Ground-state phase diagram of the Ising model on the cubic lattice of linked octahedra

The infinite cubic lattice of linked octahedra consists of the integer points (x, y, z) with exactly two coordinates divisible by 3, with metric R² = x² + y² + z². Each site has a spin σ = ±1, and H = Σ J σᵢσⱼ + Σ Y σᵢσⱼσₖσₗ, counting each pair once, with couplings labelled by symmetry class. Y acts on every image of the tetrahedron (−1,0,0), (1,0,0), (0,1,0), (0,0,1) (2 per site).

class | R² | example | pairs per site
1 | 1 | (1,0,0) to (2,0,0) | 1/2
2 | 2 | (1,0,0) to (0,1,0) | 2

Bound the ground-state energy per site, E₀, for all real J₁, J₂ and Y.

With spatial averages C = ⟨σᵢσⱼ⟩ and U = ⟨σᵢσⱼσₖσₗ⟩, the energy per site is E = (1/2)J₁C₁ + 2J₂C₂ + 2YU. An inequality that holds in every state of a small cluster can be averaged over all the cluster's symmetry images. That makes it a linear constraint on these moments in any configuration, periodic or not. Below, a, b, c, … are the values on a cluster's sites, in order, and brackets give the classes of their pairs.

On the equilateral triangle a (1,0,0), b (0,1,0), c (0,0,1) [all pairs in class 2], ⟨(a+b+c)²⟩ = 3 + 6C₂ ≥ 1, as the sum is odd, so L₁ = 1 + 3C₂ ≥ 0.
On the tetrahedron a (−1,0,0), b (1,0,0), c (0,1,0), d (0,0,1), add these lines, whose means follow the arrows:
  −(ac + ad + bc + bd) → −4C₂
  2abcd → 2U
Over 2⁴ states the least sum is −2, so L₂ = 1 − 2C₂ + U ≥ 0.
On a (0,−1,0), b (−1,0,0), c (1,0,0), d (0,1,0), e (0,0,1), add:
  ab + ac + bd + cd → 4C₂
  −2(abce + abde + acde + bcde) → −8U
Over 2⁵ states the least sum is −4, so L₃ = 1 + C₂ − 2U ≥ 0.
On the regular octahedron a (0,0,−1), b (0,−1,0), c (−1,0,0), d (1,0,0), e (0,1,0), f (0,0,1), add:
  abcd + abce + abcf + abde + abdf + acde + acef + adef + bcdf + bcef + bdef + cdef → 12U
Over 2⁶ states the least sum is −4, so L₄ = 1 + 3U ≥ 0.

These, with the obvious 1 + C₁ ≥ 0 and 1 − C₁ ≥ 0, enclose a polytope with 8 vertices. As E is linear, its least value at a vertex bounds E₀ from below.

vertex | k with Lₖ = 0 | C₁ | C₂ | U | E
I | 2, 3 | 1 | 1 | 1 | (J₁ + 4J₂ + 4Y)/2
II | 1, 4 | 1 | −1/3 | −1/3 | (3J₁ − 4J₂ − 4Y)/6
III | 2, 4 | 1 | 1/3 | −1/3 | (3J₁ + 4J₂ − 4Y)/6
IV | 1, 3 | 1 | −1/3 | 1/3 | (3J₁ − 4J₂ + 4Y)/6
V | 2, 3 | −1 | 1 | 1 | (4J₂ + 4Y − J₁)/2
VI | 2, 4 | −1 | 1/3 | −1/3 | (4J₂ − 3J₁ − 4Y)/6
VII | 1, 3 | −1 | −1/3 | 1/3 | (4Y − 3J₁ − 4J₂)/6
VIII | 1, 4 | −1 | −1/3 | −1/3 | (−3J₁ − 4J₂ − 4Y)/6

Periodic structures realize these:
I: σ = +1 everywhere.
II: σ = −1 only where x ≡ 1, 2 mod 3 (6-site cell).
III: σ = +1 only where 3x + y + 3z ≡ 1, 2 mod 6 (12-site cell).
IV: σ = −1 only at (0,−1,0), (0,1,0), (0,2,0), (0,0,1), (0,0,2), (0,1,3), with periods (3,3,0), (3,0,3), (0,3,3) (12-site cell).
V: σ = −1 only where x + y + z ≡ 0 mod 2 (12-site cell).
VI: σ = −1 only where x + 3y + 3z ≡ 0, 1, 4 mod 6 (12-site cell).
VII: σ = −1 only at (0,0,−1), (2,0,0), (0,1,0), (0,0,1), (1,0,3), (0,1,3), with periods (3,3,0), (3,0,3), (0,3,3) (12-site cell).
VIII: σ = −1 only where x + y + 3z ≡ 0, 1, 5 mod 6 (12-site cell).

As all 8 are realized, the bound is always exact. A realized vertex is a ground state wherever no adjacent vertex (in brackets) is lower, for example:
II: J₂ ≥ 0 (III), Y ≥ 0 (IV), J₁ ≤ 0 (VIII).
III: J₂ + 2Y ≥ 0 (I), J₂ ≤ 0 (II), J₁ ≤ 0 (VI).
IV: 2J₂ + Y ≥ 0 (I), Y ≤ 0 (II), J₁ ≤ 0 (VII).
V: J₁ ≥ 0 (I), J₂ + 2Y ≤ 0 (VI), 2J₂ + Y ≤ 0 (VII).
VI: J₁ ≥ 0 (III), J₂ + 2Y ≥ 0 (V), J₂ ≤ 0 (VIII).
VII: J₁ ≥ 0 (IV), 2J₂ + Y ≥ 0 (V), Y ≤ 0 (VIII).
VIII: J₁ ≥ 0 (II), J₂ ≥ 0 (VI), Y ≥ 0 (VII).

The last table starts from the box in which each moment has its own range, and admits the Lₖ by cluster size. It counts the region's vertices and those that a structure realizes. The searches whose results were kept took 0.3 s.

inequalities | vertices | realized | relative volume
none | 8 | 2 | 4.50
up to 3 sites | 8 | 2 | 3.00
up to 4 sites | 8 | 2 | 1.88
up to 5 sites | 8 | 4 | 1.38
up to 6 sites | 8 | 8 | 1.00